A massless particle in a sum of two powers in one dimension: local-energy bounds for a nonlocal operator

In the continuum in one dimension (ħ = c = 1), H = |p| + V(r), where |p| = √(−∇²), r = |x| and V = r^(5/2) + 0.2r. Bound the lowest level E for even parity and odd parity. Gaps are relative to the kinetic energy.

Bounds are rounded outwards (lower ones down, upper ones up). Gaps come from the printed numbers.

Dividing out x turns the odd sector into the radial problem in D = 3 dimensions, and the even one has D = 1. The kernel of |p| is negative off the diagonal, so Barta's inequality survives: E ≥ inf L, with L = V + (|p|ψ)/ψ, for any positive ψ. Take ψ = z^h Q(z), with z = a²/(a² + r²), h = (D + 1)/2 and a polynomial Q. Since z^h is the Poisson kernel, |p| acts on it by a derivative in a, and further derivatives give |p|z^(h+j) = z^h Tⱼ(z)/a, with T₀ = 2hz − 1 and Tⱼ₊₁ = Tⱼ + [Tⱼ/2 − (1 − z)(hTⱼ + zTⱼ′)]/(h + j). For each number of terms, a is chosen anew and linear programs choose Q, which is rounded to integers, and interval arithmetic proves each infimum. The tables show L at a few radii, the Ritz upper bound from the same functions, and the gap between the two bounds.

For even parity, D = 1, and the recursion starts with T₀ = −1 + 2z, T₁ = −1/2 − 2z + 4z², T₂ = −3/8 − 3z/4 − 3z² + 6z³ and T₃ = −5/16 − z/2 − z² − 4z³ + 8z⁴.
- a = 1 and Q = 1 give L = V + (−1 + 2z) ≥ 0.86, tightest at r ≈ 0.58. This ψ has ⟨|p|⟩ = 1/2 and ⟨V⟩ ≈ 2.24864.
- a = 1.5 and Q = 1 + 2654z give L = V + (−2656 − 10612z + 21232z²)/(3Q) ≥ 0.97, tightest at r ≈ 0.52.
- a = 2 and Q = 2 − 12z + 21z² give L = V + (−31 + 98z − 888z² + 1008z³)/(16Q) ≥ 1.046, tightest at r ≈ 0.58.
- a = 1.5 and Q = 5 − 56z + 234z² − 115z³ give L = V + (−461 + 64z − 12976z² + 29824z³ − 14720z⁴)/(24Q) ≥ 1.06, tightest at r ≈ 0 and 0.85.
- a = 1.5 and Q = 1 + 46z − 436z² + 2135z³ − 2339z⁴ + 803z⁵ give L ≥ 1.0807, tightest at r ≈ 0, 0.47 and 1.1.
terms | L(0.08) | L(0.2) | L(0.4) | L(0.8) | L(2) | lower | upper | gap | lower bound's time
1 | 1.005 | 0.981 | 0.905 | 0.952 | 5.457 | 0.86 | 2.7487 | 255% | 8 ms
2 | 1.009 | 1.005 | 0.980 | 1.047 | 4.759 | 0.97 | 1.1638 | 26% | 0.2 s
3 | 1.073 | 1.073 | 1.057 | 1.071 | 2.157 | 1.046 | 1.1034 | 7.8% | 0.3 s
4 | 1.073 | 1.084 | 1.089 | 1.064 | 1.910 | 1.06 | 1.0880 | 3.8% | 0.3 s
6 | 1.0907 | 1.0909 | 1.0819 | 1.0860 | 1.1780 | 1.0807 | 1.08650 | 0.78% | 0.4 s
With up to eight terms Ritz reaches 1.08648, which leaves a gap of 0.78% of the kinetic energy, itself about 0.740.

For odd parity, D = 3, and the recursion starts with T₀ = −1 + 4z, T₁ = −1/4 − 2z + 6z², T₂ = −1/8 − z/2 − 3z² + 8z³ and T₃ = −5/64 − z/4 − 3z²/4 − 4z³ + 10z⁴.
- a = 1.2 and Q = 1 give L = V + (−5 + 20z)/6 ≥ 2.2, tightest at r ≈ 0.74. This ψ has ⟨|p|⟩ = 5/4 and ⟨V⟩ ≈ 2.1557.
- a = 1.5 and Q = 1 + 3097z give L = V + (−3101 − 24760z + 74328z²)/(6Q) ≥ 2.29, tightest at r ≈ 0.75.
- a = 2 and Q = 7 − 31z + 37z² give L = V + (−31 + 572z − 2376z² + 2368z³)/(16Q) ≥ 2.447, tightest at r ≈ 0.85.
- a = 1.5 and Q = 38 − 273z + 556z² + 193z³ − 740z⁴ + 324z⁵ give L ≥ 2.491, tightest at r ≈ 0.48 and 1.0.
- With four terms the search removed under 15% of the error, so no bound is listed.
terms | L(0.15) | L(0.4) | L(0.8) | L(2) | L(4) | lower | upper | gap | lower bound's time
1 | 2.49 | 2.35 | 2.21 | 6.11 | 32.24 | 2.2 | 3.406 | 70% | 9 ms
2 | 2.50 | 2.40 | 2.30 | 5.70 | 30.61 | 2.29 | 2.580 | 17% | 0.1 s
3 | 2.570 | 2.524 | 2.449 | 2.474 | 33.00 | 2.447 | 2.5431 | 5.6% | 0.2 s
6 | 2.5047 | 2.4925 | 2.4942 | 2.5086 | 32.19 | 2.491 | 2.49766 | 0.39% | 0.4 s
With up to eight terms Ritz reaches 2.49759, which leaves a gap of 0.38% of the kinetic energy, itself about 1.72.

The step from even parity to odd parity is between 1.404 and 1.417.